Bounds on the lowest ²Σu⁺ and ⁴Σu⁺ levels of three electrons on six charges 2/3 (line, R = 2.5 bohr)

Three electrons move in the continuum around fixed point charges: X(1), X(2), X(3), X(4), X(5) and X(6) lie on a line in that order, with spacing R, where R = 2.5. In atomic units Ĥ = h₁ + h₂ + h₃ + 1/r₁₂ + 1/r₁₃ + 1/r₂₃, with h = −∇²/2 − (2/3)/r_X(1) − (2/3)/r_X(2) − (2/3)/r_X(3) − (2/3)/r_X(4) − (2/3)/r_X(5) − (2/3)/r_X(6). Energies omit the Coulomb energy among the centres, 5·(4/9)/2.5 + 4·(4/9)/5 + 3·(4/9)/7.5 + 2·(4/9)/10 + (4/9)/12.5 ≈ 1.547. The point group is D∞h, of whose rotations about the z axis only multiples of 45° are used to sort the states. In each of the sectors ²Σu⁺ (transforming like z) and ⁴Σu⁺, the levels are E₀ ≤ E₁ ≤ …, with each multiplet counted once. Enclose E₀.

Bounds are rounded outwards (lower ones and ρ down, upper ones up). Percentage gaps come from the printed numbers.

The simplest bound unites the centres. With the hydrogen-like g_A = −∇²/2 − 4/r_A, h = (1/6)g_X(1) + (1/6)g_X(2) + (1/6)g_X(3) + (1/6)g_X(4) + (1/6)g_X(5) + (1/6)g_X(6), so dropping the repulsion and filling each g's shells gives at least −18 for doublets (1s² 2s) and −12 for quartets (1s 2s 2p). The states of h below −0.382 are counted by the eigenvalues above 1 of its Birman–Schwinger kernel. Expanding that in 1224 Sturmians, with a bound on the rest, shows that eigenvalue number 24 is at most 0.995, so there are only 23: 5×σg + 4×σu + 3×πu + 2×πg + δg + δu. Gaussian orbitals |i⟩ approximate those, and σu + σg more allow for correlation. Bounds on their residuals prove h ≥ Σ eᵢ|i⟩⟨i| − 0.382(1 − P), where P projects on all 25. These are the main ones used below, with their radius about the centre of charge, their mean inverse distance from each kind of centre (which shows where they sit) and their e:

orbital | √⟨r²⟩ | ⟨1/r_X(1)⟩ | ⟨1/r_X(2)⟩ | ⟨1/r_X(3)⟩ | e
1σg | 2.59 | 0.18 | 0.34 | 0.58 | −1.1502
1σu | 3.87 | 0.24 | 0.44 | 0.38 | −1.0445
2σg | 4.62 | 0.30 | 0.39 | 0.33 | −0.9250
2σu | 5.12 | 0.35 | 0.28 | 0.36 | −0.7922
1πu | 3.7 | 0.16 | 0.24 | 0.32 | −0.6965
3σg | 5.9 | 0.36 | 0.31 | 0.25 | −0.6449
1πg | 4.9 | 0.19 | 0.25 | 0.24 | −0.6012
4σg | 4.8 | 0.15 | 0.20 | 0.27 | −0.5727
1δg | 5.2 | 0.14 | 0.18 | 0.22 | −0.4777

Without repulsion a configuration has its bare energy, the sum of its e. Bazley's projection restores part of the repulsion: by Cauchy–Schwarz, 1/r₁₂ is at least the operator that is (Q r₁₂ Q)⁻¹ on a set Q of orbital pairs and 0 elsewhere. One use of it is to split Ĥ into pairs, as half the sum of hᵢ + hⱼ + 2/rᵢⱼ. Each term is then above −1.838 (³Σu⁺) as a triplet and −1.840 (¹Σg⁺) as a singlet. That gives (3/4)(−1.838 − 1.840) ≥ −2.759 for doublets, which have on average 3/2 pairs of each kind, and (3/2)(−1.838) ≥ −2.757 for quartets, whose three pairs are all triplets. With the three projected repulsions kept together, a state with an electron outside P is only known to lie above the other two electrons' bound plus that electron's −0.382. That is a ceiling on the bounds, at −2.014 − 0.382 = −2.396 for doublets and −1.999 − 0.382 = −2.381 for quartets. With all pairs in Q, the sectors with the lowest bounds are:

sector | lowest configuration | bare | configurations | E₀ ≥
²Σu⁺ | (1σg)² 1σu | −1.1502 − 1.1502 − 1.0445 = −3.3449 | 404 | −2.596
²Σg⁺ | 1σg (1σu)² | −1.1502 − 1.0445 − 1.0445 = −3.2392 | 405 | −2.560
²Πu | (1σg)² 1πu | −1.1502 − 1.1502 − 0.6965 = −2.9969 | 496 | ceiling
²Πg | (1σg)² 1πg | −1.1502 − 1.1502 − 0.6012 = −2.9016 | 494 | ceiling
²Δg | (1σg)² 1δg | −1.1502 − 1.1502 − 0.4777 = −2.7781 | 314 | ceiling
⁴Σu⁺ | 1σg 1σu 2σg | −1.1502 − 1.0445 − 0.9250 = −3.1197 | 157 | −2.534
⁴Σg⁺ | 1σg 1σu 2σu | −1.1502 − 1.0445 − 0.7922 = −2.9869 | 149 | −2.391
⁴Πg | 1σg 1σu 1πu | −1.1502 − 1.0445 − 0.6965 = −2.8912 | 231 | ceiling
⁴Πu | 1σg 1σu 1πg | −1.1502 − 1.0445 − 0.6012 = −2.7959 | 224 | ceiling
⁴Δu | 1σg 1σu 1δg | −1.1502 − 1.0445 − 0.4777 = −2.6724 | 137 | ceiling

The next bare energies in ²Σu⁺ are 1σg 1σu 2σg at −3.1197, (1σg)² 2σu at −3.0926 and 1σu (2σg)² at −2.8945. The next bare energies in ⁴Σu⁺ are 1σg 2σg 2σu at −2.8674, 1σg 1σu 3σg at −2.8396 and 1σg 1σu 4σg at −2.7674. With Q limited to pairs of the lowest orbitals (28 s in all), the ceiling and the first two levels' bounds are:

orbitals | ²Σu⁺ ceiling | E₀ ≥ | E₁ ≥ | ⁴Σu⁺ ceiling | E₀ ≥ | E₁ ≥
2 | −2.458 | −2.929 | −2.895 | −2.458 | −2.929 | −2.868
3 | −2.398 | −2.808 | −2.667 | −2.384 | −2.667 | −2.647
4 | −2.398 | −2.645 | −2.604 | −2.382 | −2.645 | −2.573
7 | −2.397 | −2.602 | −2.573 | −2.382 | −2.573 | −2.538
11 | −2.396 | −2.599 | −2.500 | −2.382 | −2.535 | −2.408
23 | −2.396 | −2.597 | −2.422 | −2.381 | −2.534 | ceiling
24 | −2.396 | −2.597 | −2.422 | −2.381 | −2.534 | ceiling
25 | −2.396 | −2.596 | −2.421 | −2.381 | −2.534 | ceiling

For a normalized ψ of K symmetrized correlated Gaussians, λ = ⟨Ĥ⟩ is an upper bound and r = (Ĥ − λ)ψ is the residual. If λ < ρ ≤ E₁, then (Ĥ − E₀)(Ĥ − ρ) ≥ 0, which gives Temple's E₀ ≥ λ − ‖r‖²/(ρ − λ). Even with half its kinetic energy, h is certified to stay above −1.61. So with T the electrons' kinetic energy and any s > 0, Ĥ + c ≥ (T + s)/2 for c = 4.83 + s/2. Dividing the product by Ĥ + c discounts the residual's short wavelengths, and gives the weighted bound E₀ ≥ λ − μ(ρ + c)/(ρ − λ) for a certified μ ≥ 2⟨r|(T + s)⁻¹|r⟩. Both norms are rounded up far enough to cover the rounding of λ.

²Σu⁺ has ρ = −2.421, s = 1 and c = 5.33:

K | λ | ‖r‖² | μ | Temple's bound | weighted bound | seconds
4 | −2.505 | 0.304 | 0.0940 | −6.13 | −5.761 | 0.2
8 | −2.543 | 0.272 | 0.0547 | −4.78 | −3.848 | 0.5
16 | −2.562 | 0.209 | 0.0291 | −4.05 | −3.163 | 1.6
32 | −2.574 | 0.161 | 0.0149 | −3.63 | −2.858 | 5.3
64 | −2.579 | 0.104 | 0.00569 | −3.238 | −2.684 | 18
128 | −2.5814 | 0.0610 | 0.00188 | −2.962 | −2.6155 | 65
256 | −2.58207 | 0.0335 | 0.000519 | −2.791 | −2.59145 | 250

In the last row ρ − λ = 0.16107, so the weighted bound subtracts 0.000519·2.909/0.16107 ≤ 0.00938.

⁴Σu⁺ has ρ = −2.381, s = 1 and c = 5.33:

K | λ | ‖r‖² | μ | Temple's bound | weighted bound | seconds
4 | −2.486 | 0.275 | 0.0510 | −5.11 | −3.919 | 0.2
8 | −2.503 | 0.188 | 0.0268 | −4.05 | −3.151 | 0.4
16 | −2.516 | 0.165 | 0.0146 | −3.74 | −2.835 | 1.2
32 | −2.522 | 0.109 | 0.00559 | −3.296 | −2.639 | 3.9
64 | −2.5243 | 0.0652 | 0.00185 | −2.980 | −2.5624 | 16
128 | −2.5250 | 0.0387 | 0.000534 | −2.794 | −2.5360 | 65
256 | −2.52522 | 0.0176 | 0.000115 | −2.648 | −2.52758 | 260

In the last row ρ − λ = 0.14422, so the weighted bound subtracts 0.000115·2.949/0.14422 ≤ 0.00236.

Here are the lower bounds together. In brackets is each one's gap to the best upper bound, relative to the ionization energy (the ion's ground energy, from a separate trial function, less this level's upper bound: −2.008 + 2.582 = 0.574 for ²Σu⁺) and the mean electron repulsion (0.539 for ⁴Σu⁺).

method | ²Σu⁺ | ⁴Σu⁺
united centres | −18 (2686%) | −12 (1758%)
bare | −3.3449 (133%) | −3.1197 (110%)
pairs | −2.759 (31%) | −2.757 (43%)
Bazley, 25 orbitals | −2.596 (2.4%) | −2.534 (1.6%)
Temple | −2.791 (36%) | −2.648 (23%)
weighted | −2.59145 (1.6%) | −2.52758 (0.44%)
E₀ ∈ | [−2.59145, −2.58207] | [−2.52758, −2.52522]

⁴Σu⁺ − ²Σu⁺ is in [0.05449, 0.06623], and the first row whose bound on ⁴Σu⁺ proves that order is "Bazley, 25 orbitals". Adding at most 1.547 for the centres puts ²Σu⁺ below −1.035, at least 0.368 below separated centres with one 1s electron on a charge 2/3, one 1s electron on another charge 2/3 and one 1s electron on another charge 2/3 (−2/9 − 2/9 − 2/9 = −2/3), which is not the only way to break up. Adding at most 1.547 for the centres puts ⁴Σu⁺ below −0.978, at least 0.311 below separated centres with one 1s electron on a charge 2/3, one 1s electron on another charge 2/3 and one 1s electron on another charge 2/3. The lowest doublet is ²Σu⁺, as the same methods give ²Σg⁺ ≥ −2.560 and at least −2.396 in every other sector. The lowest quartet is ⁴Σu⁺, as the same methods give ⁴Σg⁺ ≥ −2.391 and at least −2.381 in every other sector. The last trial functions have these means, which are not bounds (Σ runs over the electrons or their pairs, and equivalent centres are averaged):

state | kinetic energy | r₁₂ | Σ1/rᵢⱼ | Σ1/r_X(1) | Σ1/r_X(2) | Σ1/r_X(3)
²Σu⁺ | 0.869 | 6.20 | 0.612 | 0.774 | 1.117 | 1.157
⁴Σu⁺ | 0.991 | 6.72 | 0.539 | 0.841 | 1.080 | 1.120